Delsarte–Yudin bounds for 55 pure states on ℂP³ with the frame potential (1 − r²)⁵

N = 55 pure states of a system with 4 levels act as classical particles. Unit vectors x and y have the distance r = √(1 − |⟨x,y⟩|²). The energy E sums (1 − r²)⁵ over all 1485 pairs, and E₀ is its minimum.

Bounds are rounded outwards (lower ones down, upper ones up). Gaps come from the printed bounds.

With t = |⟨x,y⟩|², a pair has f(t) = t⁵. The zonal polynomials of ℂP³ are P₁ = (4t − 1)/3, P₂ = (15t² − 10t + 1)/6, P₃ = (56t³ − 63t² + 18t − 1)/10, P₄ = (210t⁴ − 336t³ + 168t² − 28t + 1)/15, … By the addition theorem, each structure factor S_k = 1 + (2/55) Σ_pairs P_k(t) is a sum of squares. For h = Σ c_k P_k,
E = 1512.5 c₀ − 27.5 h(1) + Σ_pairs (f − h) + 27.5 Σ_(k≥1) c_k S_k,
so E₀ ≥ 1512.5 c₀ − 27.5 h(1) if h ≤ f and c₁, c₂, … ≥ 0.

Where should h touch f? The uniform moments are ⟨t^j⟩ = 1/4, 1/10, 1/20, 1/35, … If S₁ to S_m vanished, a particle's 54 partners would have Σ t^j = 55⟨t^j⟩ − 1 = 51/4, 9/2, 7/4, 4/7, … up to j = m. Rule m, the Gauss or Radau quadrature for these sums, puts w partners at each root t of a polynomial. As f's derivatives are nonnegative, its Hermite interpolant there is an h ≤ f. Each has c_k ≥ 0, and proves E₀ ≥ 27.5 Σ w f. The last column is the rule's own 1 + Σ w P_(m+1)(t), which no real configuration can make negative. All entries are calculated from the unrounded t and w.
m | polynomial | t (w) | f(t) | lower bound | S_(m+1)
1 | 72t − 17 | 0.236 (54) | 0.0007338 | 1.08 | −3.7
2 | t(17t − 6) | 0 (17.88), 6/17 (36.13) | 0, 0.005477 | 5.44 | −0.91
3 | 39t² − 18t + 1 | 0.065 (26.13), 0.397 (27.87) | 1.125×10⁻⁶, 0.009855 | 7.553 | 1.7
At m = 4, the rule has a root outside (0, 1). Rule 3 has S₅ = 1.5, S₆ = 0.10, S₇ = 1.4, S₈ = 1.1, S₉ = 0.89, and nothing negative up to k = 16, so by duality those degrees add nothing.

For an explicit h of degree 3, round the nodes to 0.05, 0.05, 0.4, 0.4 (doubled where h is tangent). Calculated unrounded and shown to 6 decimals (or to one digit where that would give 0), f's divided differences are
order 0: 3×10⁻⁷, 3×10⁻⁷, 0.01024, 0.01024
order 1: 0.000031, 0.029256, 0.128
order 2: 0.0835, 0.282125
order 3: 0.5675
h = 3×10⁻⁷ + 0.000031(t − 0.05) + 0.0835(t − 0.05)² + 0.5675(t − 0.05)²(t − 0.4)
= −0.00036 + 0.0158t − 0.20025t² + 0.5675t³
= 0.01194 + 0.094136 P₁ + 0.175275 P₂ + 0.101339 P₃.
Here f − h = (t − 0.05)²(t − 0.4)² f⁽⁴⁾(ξ)/24 ≥ 0, h(1) = 0.38269 and E₀ ≥ 7.53.

The best of 1000 numerical descents has, numerically, 55 inequivalent sites, with t from 3×10⁻⁵ to 0.501. Its verified energy gives 7.553 ≤ E₀ ≤ 8.119. Relative to the upper bound, the gap is 87% at degree 1, 33% at 2 and 7.0% at 3.

Of the remaining gap of 0.566, Σ (f − h) supplies 89.2% (all shares are uncertified, and from unrounded values). Here the trial's pairs are assigned to the relaxed optimum's nearest shell in t:
r | partners, relaxed | partners, trial | share of gap
0.777 | 27.9 | 27.82 | 52.7%
0.967 | 26.1 | 26.18 | 36.5%
The S_k supply 10.8%. Forbidding P_k at degree 3 adds the last column to the relative gap. A 0 means zero within the solvers' tolerance.
k | c_k | relaxed S_k | trial S_k | share of gap | loss
1 | 0.0947 | 0 | 0.00018 | 0.1% | 93%
2 | 0.176 | 0 | 0.0015 | 1.3% | 80%
3 | 0.105 | 0 | 0.018 | 9.4% | 26%

No slack term can exceed the gap, so a ground state has every r ≥ 0.09 (by interval bounds on the last f − h; the trial's least is 0.706) and S₁ ≤ 0.566/(27.5c₁) ≤ 0.22.